Lower bounds from spin-reflection positivity for a sawtooth ring of 3 triangles in the attractive Hubbard model

The six sites have one orbital each, and the nine bonds are 1–2–3, 1–3, 1–4, 1–5, 2–4, 2–6, 3–5 and 3–6. The Hamiltonian is H = −t Σ hᵢⱼ + U Σ nᵢ↑nᵢ↓, where hᵢⱼ = Σσ (c†ᵢσ cⱼσ + h.c.) hops along a bond. Here t = 1 and U = −1, so energies are in units of t.

E(N) is the lowest energy of this finite lattice model with N electrons. We certify E(4) and its even neighbours.

Bounds are rounded outwards (lower ones down, upper ones up), unless marked ≈. Differences and percentages come from the printed numbers.

Every multiplet of 4 electrons has a state with two of each spin. Its amplitudes form a 15×15 matrix W, indexed by the up and down occupations a and b. H acts as L(W) = TW + WT + D∘W, where T is the one-body operator for two spinless fermions, ∘ multiplies entries and D(a, b) = −a·b. So D is minus a Gram matrix.

Replacing a Hermitian W by |W| can't raise that term and changes no other, so some lowest state has W₀ ⪰ 0 (Lieb). If W ≻ 0 and L(W) ⪰ eW, then E(4) tr(W₀W) = tr(W₀L(W)) ≥ e tr(W₀W). This matrix form of Barta's bound needs only 15×15 factorizations for 225 amplitudes. The one-electron levels are −3.236, −0.618 (twice), 1.236 and 1.618 (twice). W = 1 has L(W) = 2T − 2, so the lowest two give e ≈ 2×(−3.854) − 2 = −9.708. The best determinant found gives −8.50819 and a converged Lanczos vector −8.65217. Errors below are measured from the latter, as shares of the correlation energy between the two, 0.14398.

The matrix exp(−βT) is a number-projected BCS state, and multiplying its entries by exp(−gD), a Gutzwiller factor, keeps it positive. With tr W² = 1 and δ = 10⁻⁷ added to the diagonal, the largest e and the Rayleigh quotient bracket E(4) (a dash is below −100):

β | g = 0 | g = 0.05 | g = 0.1 | g = 0.2 | g = 0.3
0.3 | [−9.02, −6.8] | [−9.04, −6.7] | [−9.06, −6.5] | [−9.10, −6.2] | [−9.13, −5.9]
0.5 | [−8.84, −8.07] | [−8.86, −7.98] | [−8.87, −7.89] | [−8.91, −7.66] | [−8.96, −7.4]
0.7 | [−9.57, −8.47] | [−8.78, −8.43] | [−8.78, −8.38] | [−8.81, −8.24] | [−8.86, −8.06]
1.5 | [–, −8.611] | [−21, −8.635] | [−10.1, −8.6477] | [−8.690, −8.631] | [−8.735, −8.563]
3 | [–, −8.577] | [−34, −8.612] | [−15.1, −8.634] | [−10.5, −8.639] | [−8.98, −8.591]
10 | [–, −8.574] | [−36, −8.610] | [−16.0, −8.633] | [−10.9, −8.639] | [−9.17, −8.592]

The best lower bound here, at β = 1.5 and g = 0.2, errs by 26%, and the best upper bound, at β = 1.5 and g = 0.1, by 3.1%. The latter state's own lower bound is worse than that of W = 1. Lanczos vectors grown from W = 1 needn't be positive, so δ is tuned for their lower bounds.

steps | least eigenvalue of W | δ | E(4) ≥ | error | E(4) ≤ | error
4 | −0.01 | 0.1 | −8.80 | 103% | −8.620 | 22%
8 | 0.002 | 0.003 | −8.6572 | 3.5% | −8.65214 | 0.021%

After 22 Lanczos steps, W's eigenvalues begin 0.703, 0.703, 0.080, 0.047 and 0.047. With δ = 10⁻⁷ it proves −8.65218 ≤ E(4) ≤ −8.65217, in <0.01 s. Other sectors go the same way.

N | size of W | free electrons | E(N) ≥ | E(N) ≤ | E(N) − E(N − 2)
2 | 6 | −6.472 | −6.6953 | −6.6952 | –
4 | 15 | −7.708 | −8.6522 | −8.6521 | [−1.9570, −1.9568]
6 | 20 | −8.944 | −10.5730 | −10.5729 | [−1.9209, −1.9207]
8 | 15 | −6.472 | −9.4091 | −9.4090 | [1.1638, 1.1640]

So at N = 4 the next pair costs 0.0359 to 0.0363 more than the last, against 0.000 for free electrons.